⁶⁸Ni in the p3/2–f5/2–p1/2–g9/2 shell model with pairing and quadrupole forces, spin 0

⁶⁸Ni is modelled as twelve neutrons outside an inert ⁵⁶Ni core, in the finite basis of the orbits 1p3/2, 0f5/2, 1p1/2 and 0g9/2 at ε = 0, 0.8, 1.1 and 3.5 MeV. They interact only through pairing of time-reversed states, with G = 0.3 MeV (so that a J = 0 pair in one orbit gains (j + ½)G), and the force −0.05 MeV·(r₁r₂/b²)² P₂(cos θ₁₂) between distinct nucleons, for oscillator orbitals of length b. Bound E, the lowest of the 814 levels with spin I = 0 and either parity.

Bounds are rounded outwards (lower ones down, upper ones up). Gaps come from the printed numbers.

Some diagonal elements of the interaction V, in MeV:
f5/2–f5/2, J = 0, 2, 4: −1.13, −0.02, 0.12
f5/2–p1/2, J = 2, 3: −0.03, 0.14
f5/2–g9/2, J = 2…7: −0.24, −0.08, 0.06, 0.15, 0.11, −0.13
p1/2–p1/2, J = 0: −0.30
p1/2–g9/2, J = 4, 5: 0, 0
g9/2–g9/2, J = 0, 2, 4, 6, 8: −1.87, −0.24, −0.01, 0.18, 0.07
Between J = 0 pairs in p3/2, f5/2, p1/2, g9/2, V ≈ [−0.80, −0.78, −0.71, −0.95; −0.78, −1.13, −0.76, −1.16; −0.71, −0.76, −0.30, −0.67; −0.95, −1.16, −0.67, −1.87].

Average over all determinants of (p3/2)⁴ (f5/2)⁶ (p1/2)². Pair counts times means of the unrounded V are 6·(−0.0325) for p3/2–p3/2, 24·0.0100 for p3/2–f5/2, 8·0.1013 for p3/2–p1/2, 15·(−0.0137) for f5/2–f5/2, 12·0.0700 for f5/2–p1/2 and 1·(−0.3000) for p1/2–p1/2. With Σε = 7, this centroid, taken without regard to spin, is 8.19.

H is the sum over 66 pairs of V + (ε₁ + ε₂)/11, whose lowest eigenvalues are at least −3.427 (J = 0⁺), −0.255 (J = 2⁺), −0.134 (J = 0⁺), −0.078 (J = 1⁺), −0.006 (J = 2⁺) and 0.005 (J = 4⁺). So E ≥ 66·(−3.427) ≥ −226.19. By Yang's bound one pair state holds at most 12·12/(2·22) = 36/11 pairs, so filling the multiplets gives E ≥ (36/11)·(−3.427) + (180/11)·(−0.255) + (36/11)·(−0.134) + (108/11)·(−0.078) + (180/11)·(−0.006) + (186/11)·0.005 ≥ −16.61.

Minimizing ⟨H⟩ over two-body density matrices that obey necessary conditions gives a lower bound. Coupled to good angular momentum, the matrix has 65 entries, with ⟨I²⟩ = 0. D, Q and G require ⟨O†O⟩ ≥ 0 for O = aa, a†a† and a†a, and T1 and T2 require ⟨O†O + OO†⟩ ≥ 0 for a†a†a† and a†a†a, in blocks labelled by the rank and parity of O. Where a row's optimum clearly violates a block not yet imposed, one is named.
conditions | blocks, largest size | E ≥ | gap | violated eigenvalue | time
D | 13, 6 | −131.191 | 7004% | G(1⁺): −11 | 30 ms
DQ | 26, 6 | −77.228 | 4254% | G(1⁺): −4.0 | 50 ms
DG | 29, 9 | 5.124 | 56% | Q(0⁺): −0.20 | 90 ms
DQG | 42, 9 | 5.631 | 30% | T2(9/2⁺): −0.094 | 0.1 s
+T1 | 63, 16 | 5.690 | 27% | T2(9/2⁺): −0.046 | 0.3 s
+T2 | 88, 50 | 6.164 | 3.3% | – | 1 s
From above, seniority 0 (23 states, 10 ms) gives 6.322 and diagonalization in the better parity sector (23,884 states, 2 s) gives 6.228. So 6.164 ≤ E ≤ 6.228 MeV, with the lower bound from the +T2 row, whose own certificate isn't printed. Gaps to that upper bound are shares of 1.962 MeV, the trial state's gain below the centroid.

In the trial state, the DQG certificate's squares make up its gap of 0.597 MeV (Q 42%, D 30%, G 28%). Of its 16 G blocks, these matter most. Listed, from unrounded values, are the lowest eigenvalue at the DQ optimum, the MeV lost if the block is dropped, its squares' value in the trial state, and the main transitions in its leading square (where that is well determined).
block | eigenvalue | loss | value | transitions
(1⁺) | −4.00 | 1.0 | 0.01 | –
(3⁺) | −3.91 | 0.33 | 0.02 | 98% g9/2→g9/2
(3⁻) | −1.78 | 0.084 | 0.02 | 74% g9/2→p3/2, 21% g9/2→f5/2
(4⁻) | −1.80 | 0.057 | 0.02 | 67% g9/2→p3/2, 16% g9/2→f5/2, 12% g9/2→p1/2
(2⁺) | −3.95 | 0.047 | 0.07 | 45% p1/2→p3/2, 30% f5/2→p3/2, 11% p3/2→f5/2
(2⁻) | −1.48 | 0.039 | 0.01 | 94% g9/2→f5/2, 6% f5/2→g9/2
(5⁻) | −1.80 | 0.0096 | 0.01 | 55% g9/2→p1/2, 24% g9/2→f5/2, 13% g9/2→p3/2

The orbits' occupations (uncertified), and the number of pairs in the fullest J = 0 state:
optimum | p3/2 | f5/2 | p1/2 | g9/2 | pairs
DQ | 2.05 | 3.95 | 1.00 | 5.00 | 28.47
DQG | 3.51 | 4.83 | 1.36 | 2.30 | 2.37
+T1 | 3.56 | 4.96 | 1.37 | 2.10 | 2.33
+T2 | 3.66 | 5.14 | 1.45 | 1.76 | 2.10
seniority 0 | 3.70 | 5.23 | 1.47 | 1.60 | 2.05
diagonalization | 3.68 | 5.19 | 1.43 | 1.69 | 2.07

The lowest level of each of these spins, with the same H, has these two lower bounds and upper bound:
I | DQG | +T2 | E ≤
0 | 5.63 | 6.16 | 6.23
2 | 5.75 | 6.26 | 9.34
4 | 6.04 | 6.63 | 9.34
6 | 6.51 | 7.30 | 9.80
8 | 7.20 | 8.29 | 10.06
10 | 8.10 | 9.62 | 12.37
Above the I = 0 level, I = 2 lies at 0.03 to 3.18, I = 4 lies at 0.40 to 3.18 and I = 6 lies at 1.07 to 3.64 MeV, and I = 8 and 10 lie above it too.